A Landau-level droplet of nine bosons at L = 23 with contact repulsion: bounds from smaller clusters

Nine bosons in the plane are restricted to one Landau level, with orbitals of angular momentum 0, 1, 2, … and total angular momentum L = 23, which leaves 887 states. A pair of relative angular momentum m (even) has the energy V_m = 1 at m = 0 and 0 beyond. Bound the least interaction energy E.

Bounds are rounded outwards (lower ones down, upper ones up), the certificate's constant down, and the first term of each S(x) up. Gaps come from the printed numbers.

The energy is Σ V_m n_m, where n_m ≥ 0 is the mean number of pairs with that m, so conditions on the n_m bound it from below. The m of the 36 pairs sum to 9/2 times the part of L that isn't in the centre of mass, so Σ m n_m ≤ 9·23/2 = 103.5, a mean m ≤ 23/8. That allows n₂ = 36, so it gives only E ≥ 0.

The guiding-centre structure factor at wave number √x is a mean square. Averaged over directions, that says S(x) = 4.5 exp(x/2) + Σ n_m L_m(x) ≥ 0, with Laguerre's L_m. With the first term rounded up, that optimum has S(1.5) ≈ 9.53 + 36·(−0.875) ≈ −22.0. Imposing it at 19 points up to x = 5 gives 5.21, at n₀ ≈ 5.22, n₂ ≈ 21.95, n₆ ≈ 5.52 and n₈ ≈ 3.31 (rounded afterwards). The rounded certificate is V_m ≥ 0.5218 − 0.0925 m + 0.415 L_m(1.2) + 0.0625 L_m(1.5) for m = 0, 2, …, 22, so E ≥ 36·0.5218 − 0.0925·103.5 − 0.415·8.2 − 0.0625·9.53 ≥ 5.21.

Clusters give another bound. Let e_k(M) be the least energy of k particles with angular momentum M. Any k of the nine have the same energy per pair as the whole, and a mean internal M ≤ 23(k − 1)/8, so the lower convex hull of e_k over all M ≤ 23 bounds that energy. Only M near the mean are listed, but the hull also takes in the others, bounded by diagonalization or by the hull for k − 1.
k = 3, mean M ≤ 23/4: for M = 1 to 10, e₃ ≥ 3, 1.5, 0.75, 0.75, 0.75, 0, 0, 0, 0, 0. The one internal state at M = 3 has (3 V₀ + 9 V₂)/4. The hull rests on M = 3 and 6, so E ≥ (36/3)·[(1/12)·0.75 + (11/12)·0] ≥ 0.75.
k = 4, mean M ≤ 69/8: for M = 4 to 13, e₄ ≥ 2, 1.9999, 1.3818, 1.3749, 0.6635, 0.6635, 0.6635, 0.6635, 0, 0. The hull rests on M = 8 and 12, so E ≥ (36/6)·[(27/32)·0.6635 + (5/32)·0] ≥ 3.35.
k = 5, mean M ≤ 23/2: for M = 7 to 16, e₅ ≥ 3.547, 2.3764, 2.2579, 1.8005, 1.8005, 1.2296, 1.2296, 1.2296, 0.6294, 0.6294. The hull rests on M = 10 and 12, so E ≥ (36/10)·[(1/4)·1.8005 + (3/4)·1.2296] ≥ 4.94.
k = 6, mean M ≤ 115/8: for M = 10 to 19, e₆ ≥ 3.87, 3.8344, 3.1281, 3.1281, 2.6938, 2.1429, 2.1429, 2.1429, 1.7095, 1.7095. The hull rests on M = 12 and 15, so E ≥ (36/15)·[(5/24)·3.1281 + (19/24)·2.1429] ≥ 5.63.
k = 7, mean M ≤ 69/4: for M = 13 to 22, e₇ ≥ 5.7553, 4.9103, 4.4471, 4.4471, 3.9812, 3.4194, 3.4194, 2.9656, 2.9656, 2.5902. The hull rests on M = 15 and 18, so E ≥ (36/21)·[(1/4)·4.4471 + (3/4)·3.4194] ≥ 6.30.
k = 8, mean M ≤ 161/8: for M = 16 to 23, e₈ ≥ 7.0568, 6.7422, 5.9678, 5.9678, 5.3712, 5.0339, 4.9419, 4.5305. The hull rests on M = 18 and 21, so E ≥ (36/28)·[(7/24)·5.9678 + (17/24)·5.0339] ≥ 6.82.

From above, the best single configuration, in the orbitals 0³ 3⁵ 8¹ (exponents are occupations), has n₀, n₂, …, n₁₄ ≈ 10.70, 14.50, 4.70, 4.12, 0.15, 1.83, 0, 0 and, from all its unrounded n_m, E ≤ 10.71. Diagonalization gives 7.26, 17.37, 3.35, 4.93, 2.73, 0.23, 0.13, 0.003 and E ≤ 7.26.
bound | largest matrix | E ≥ | gap/7.26 | time
pairs | 1 | 0.00 | 100% | –
pairs and S(x) | 1 | 5.21 | 28% | 3 ms
k = 3 | 14 | 0.75 | 90% | 10 ms
k = 4 | 39 | 3.35 | 54% | 10 ms
k = 5 | 101 | 4.94 | 32% | 10 ms
k = 6 | 331 | 5.63 | 22% | 60 ms
k = 7 | 618 | 6.30 | 13% | 0.2 s
k = 8 | 764 | 6.82 | 6.1% | 0.4 s

For L = 20 to 25, the best of these methods, rerun at each L, put E in [7.98, 8.44], [7.52, 7.85], [7.17, 7.85], [6.82, 7.26], [6.43, 6.70], [6.07, 6.70]. So it falls strictly on reaching L = 21 and 24, where the lowest state can't be a centre-of-mass excitation.